Rabi model with a Stark term: seventh level of a sector

A doublet (σz = ±1, σ₊ = σ₋† = |↑⟩⟨↓|) couples to an untruncated oscillator a. In units of a's quantum,
H = a†a + 0.5σz + 0.1σz a†a + (a + a†)(σ₊ + σ₋).
Enclose the seventh-lowest eigenvalue E among the states that H connects to |0,↓⟩ (no quanta).

Bounds are rounded outwards (lower ones down, upper ones up). Gaps come from the printed numbers.

aσ₊ annihilates |0,↓⟩, and a†σ₊ and a†σ₋ alternately generate |0,↓⟩, |1,↑⟩, |2,↓⟩, |3,↑⟩, |4,↓⟩, …. In this chain d(n) = ⟨n|H|n⟩ and β(n) = ⟨n−1|H|n⟩², counting sites from 0.
|2j,↓⟩: d(2j) = 2j − 0.5 − 0.1(2j) = 1.8j − 0.5, β(2j) = 2j.
|2j+1,↑⟩: d(2j+1) = (2j+1) + 0.5 + 0.1(2j+1) = 2.2j + 1.6, β(2j+1) = 2j+1.
Thus d = −0.5, 1.6, 1.3, 3.8, 3.1, 6, 4.9, 8.2, … and β = 0, 1, 2, 3, 4, 5, 6, 7, ….

For any weight q > 0, a link can lower the energy by at most qψ(n)² + (β/q)ψ(n−1)², by a completed square. So H ≥ diag R, with R(n) = d(n) − q(n) − β(n+1)/q(n+1) and q(0) = 0. For the tail, q(2j) = 0.32(2j) and q(2j+1) = 0.5(2j+1) give
R(2j) = 1.8j − 0.5 − 0.32(2j) − 2 = 1.16j − 2.5,
R(2j+1) = 2.2j + 1.6 − 0.5(2j+1) − 3.125 = 1.2j − 2.025.
Beyond site 17, R(n) ≥ R(18) = 7.94 ≥ x = 5.112, so there the pivots of H − x, eliminated inwards by p(n) = d(n) − x − β(n+1)/p(n+1), are at least q(n). From q(18) = 5.76, rounding down:
p(17): 14.088 − 18/5.76 → 10.963
p(16): 8.788 − 17/10.963 → 7.237
p(15): 11.888 − 16/7.237 → 9.677
p(14): 6.988 − 15/9.677 → 5.437
p(13): 9.688 − 14/5.437 → 7.113
p(12): 5.188 − 13/7.113 → 3.36
p(11): 7.488 − 12/3.36 → 3.916
p(10): 3.388 − 11/3.916 → 0.579
p(9): 5.288 − 10/0.579 → −11.984
p(8): 1.588 + 9/11.984 → 2.339
p(7): 3.088 − 8/2.339 → −0.333
p(6): −0.212 + 7/0.333 → 20.809
p(5): 0.888 − 6/20.809 → 0.599
p(4): −2.012 − 5/0.599 → −10.36
p(3): −1.312 + 4/10.36 → −0.926
p(2): −3.812 + 3/0.926 → −0.573
p(1): −3.512 + 2/0.573 → −0.022
p(0): −5.612 + 1/0.022 → 39.842
With six negative pivots, Sylvester's law of inertia allows at most six levels below x, so E ≥ 5.112.

Cutting the chain after site 17 can only raise each level (Ritz). At x = 5.115, rounding up:
p(17): 14.085 → 14.085
p(16): 8.785 − 17/14.085 → 7.579
p(15): 11.885 − 16/7.579 → 9.774
p(14): 6.985 − 15/9.774 → 5.451
p(13): 9.685 − 14/5.451 → 7.117
p(12): 5.185 − 13/7.117 → 3.359
p(11): 7.485 − 12/3.359 → 3.913
p(10): 3.385 − 11/3.913 → 0.574
p(9): 5.285 − 10/0.574 → −12.136
p(8): 1.585 + 9/12.136 → 2.327
p(7): 3.085 − 8/2.327 → −0.352
p(6): −0.215 + 7/0.352 → 19.672
p(5): 0.885 − 6/19.672 → 0.58
p(4): −2.015 − 5/0.58 → −10.635
p(3): −1.315 + 4/10.635 → −0.938
p(2): −3.815 + 3/0.938 → −0.616
p(1): −3.515 + 2/0.616 → −0.268
p(0): −5.615 + 1/0.268 → −1.883
Seven are negative, so E < 5.115.

Likewise, with more digits and enough sites to converge, for levels 1 to 8:
level | uncoupled | lower | upper
1 | −0.5 | −1.1491 | −1.1490
2 | 1.3 | −0.2778 | −0.2777
3 | 1.6 | 0.8368 | 0.8369
4 | 3.1 | 2.0963 | 2.0964
5 | 3.8 | 2.8768 | 2.8769
6 | 4.9 | 3.7571 | 3.7572
7 | 6 | 5.1136 | 5.1137
8 | 6.7 | 5.7356 | 5.7357
Levels 7 and 8 stay at least 0.621 apart.

Levels 6 to 8 have the mean spacing D ≈ 0.989. Each row is a separate certificate, whose pivots keep more digits than the worked ones.
last site kept | lower (pivots) | upper (chain cut there) | gap/D | time
6 | 1.57 (tail) | 8.67 | 7.2 | 4 ms
8 | 2.77 (tail) | 5.91 | 3.2 | 4 ms
11 | 4.46 (tail) | 5.43 | 0.98 | 3 ms
14 | 5.104 | 5.133 | 0.029 | 5 ms
17 | 5.11349 | 5.11378 | 2.9e-4 | 4 ms
21 | 5.113623661 | 5.113623729 | 6.9e-8 | 5 ms
(tail): set by the least R further out.

The uncertified eigenvector's largest weights are 19% on |10,↓⟩, 15% on |3,↑⟩ and 15% on |12,↓⟩, with ⟨a†a⟩ ≈ 8.29 and ⟨σz⟩ ≈ −0.016.